Barta's bound for the XXZ model on a triangulated polyhedron with 16 vertices

For 16 spins 1/2, H = Σ (−SᵢˣSⱼˣ − SᵢʸSⱼʸ − 0.5 SᵢᶻSⱼᶻ) over 42 bonds: the path 1–2–…–16, 1–3, 1–4, 1–5, 2–5, 2–7, 2–8, 3–8, 3–9, 3–10, 4–10, 4–11, 5–7, 5–11, 6–11, 6–13, 7–13, 7–15, 8–15, 8–16, 9–16, 10–12, 10–16, 11–13, 12–14, 12–16, 13–15, 14–16. Bound the lowest energy E with total Sᶻ = 0, and the step from E to the lowest energy with Sᶻ = 1.

Bounds are rounded outwards (lower ones down, upper ones up) unless marked “about”, and the stars' minima are rounded down. Errors and the step's range come from the printed bounds.

Every exchange element is −1/2, though the graph has odd loops, so E ≥ min Hψ/ψ for any ψ > 0 on the 12,870 configurations with 8 spins down. If a counts antiparallel bonds, ψ = 1 has Hψ/ψ = −5.25 − 0.25a. As a is at most 28 and averages 42×2×8×8/(16×15) = 112/5, −12.25 ≤ E ≤ −10.850.

Take ψ = tᵃ with t = 1.04. Exchanging an antiparallel bond's spins adds −½t^(the change in a) to the diagonal energy. The worst configuration at each a:
a | configurations | down spins of the worst | Hψ/ψ
28 | 144 | {1,4,6,7,8,9,12,14} | 1.75 − ½(2 + 10t⁻¹ + 12t⁻² + 4t⁻³) ≥ −11.384
27 | 448 | {1,3,6,7,8,10,12,14} | 1.5 − ½(2t + 6 + 8t⁻¹ + 8t⁻² + 3t⁻³) ≥ −11.418
26 | 948 | {2,4,5,7,9,10,13,14} | 1.25 − ½(t² + 2t + 8 + 10t⁻¹ + 5t⁻²) ≥ −11.450
25 | 1552 | {1,3,6,7,8,10,12,13} | 1 − ½(3t² + 5t + 6 + 6t⁻¹ + 3t⁻² + 2t⁻³) ≥ −11.383
24 | 1698 | {1,3,6,7,9,10,13,14} | 0.75 − ½(6t² + 4t + 6 + 8t⁻¹) ≥ −11.421
23 | 1912 | {1,3,6,7,9,10,12,13} | 0.5 − ½(t³ + 6t² + 6t + 6 + 4t⁻¹) ≥ −11.351
22 | 1880 | {2,3,7,8,10,11,12,13} | 0.25 − ½(4t³ + 6t² + 6t + 6) ≥ −11.365
21 | 1312 | {2,3,4,7,10,11,12,13} | −½(t⁶ + t⁵ + t⁴ + 2t³ + 5t² + 4t + 3 + 2t⁻¹ + 2t⁻²) ≥ −11.121
20 | 1092 | {2,3,6,7,8,9,12,13} | −0.25 − ½(t⁵ + 2t⁴ + 4t³ + 8t² + t + 4t⁻¹) ≥ −11.048
19 | 712 | {1,3,6,9…13} | −0.5 − ½(t⁵ + 6t⁴ + 3t³ + 3t² + 3t + 1 + t⁻¹ + t⁻³) ≥ −10.913
18 | 484 | {2,5,6,7,9,11,12,13} | −0.75 − ½(4t⁵ + 4t⁴ + 2t³ + 4t + 2 + 2t⁻²) ≥ −10.653
17 | 312 | {1,2,3,6,7,8,9,13} | −1 − ½(2t⁶ + t⁵ + 3t⁴ + 5t³ + 3t² + 2 + t⁻¹) ≥ −10.544
16 | 192 | {3,4,6,9…13} | −1.25 − ½(2t⁶ + 2t⁵ + 4t⁴ + 4t³ + 4t²) ≥ −10.485
15 | 80 | {2,4,5,6,7,11,12,13} | −1.5 − ½(2t⁶ + 3t⁵ + 2t⁴ + 3t³ + 3t + 2t⁻¹) ≥ −9.969
14 | 80 | {1,2,5,6,7,11,12,13} | −1.75 − ½(2t⁶ + 6t⁵ + 2t⁴ + 2t³ + 2t) ≥ −10.001
13 | 8 | {1,2,3,5…9} | −2 − ½(4t⁶ + 2t⁵ + 4t⁴ + 3t³) ≥ −9.775
12 | 16 | {1…8} | −2.25 − ½(4t⁶ + 2t⁵ + 2t⁴ + 2t³ + 2t²) ≥ −9.374
So E ≥ −11.450. Raising t worsens the row a = 24, and lowering it a = 26. Numerically, those values of a hold 16% and 11% of the true state's weight.

For comparison, a star of d bonds with Sᶻ = m has its lowest level at −Δ/4 − ½√((d+1)²/4 + (Δ² − 1)m²) if |m| ≤ (d − 1)/2, where Δ = −0.5 is the zz coupling. Its polarized states, at Δd/4, lie higher. H is half the sum of the stars of 4, 5 and 6 bonds around every site, with the minima 0.125 − ½√(2.5² − 0.75×0.5²), 0.125 − 6/4 and 0.125 − ½√(3.5² − 0.75×0.5²), so E ≥ ½(−4×1.107 − 4×1.375 − 8×1.612) = −11.412.

The eigenvector certifies −10.97931 ≤ E ≤ −10.97930. Barta's and Rayleigh's bounds, each optimized, with parameters counted after symmetry and errors relative to that upper end:
  tᵃ (1 parameter): −11.433 (4.1%) and −10.963 (0.15%)
  a factor per bond (8 parameters): −11.356 (3.4%) and −10.966 (0.12%)
  + pairs at distance 2 (20 parameters, 0.2 s): −11.058 (0.72%) and −10.97901 (0.0026%)
  + all pairs (23 parameters, 0.3 s): −11.019 (0.36%) and −10.97925 (<0.001%)
Rayleigh's best t is about 1.063, and at its unrounded value Barta's bound is about −11.7.

With 7 spins down, such functions give [−10.929, −10.88895]. So by them alone the step lies between −10.929 + 10.97925 = 0.05025 and −10.88895 + 11.019 = 0.13005. That sector's eigenvector certifies [−10.88901, −10.88900], and the two eigenvectors narrow the difference to [0.09029, 0.09031].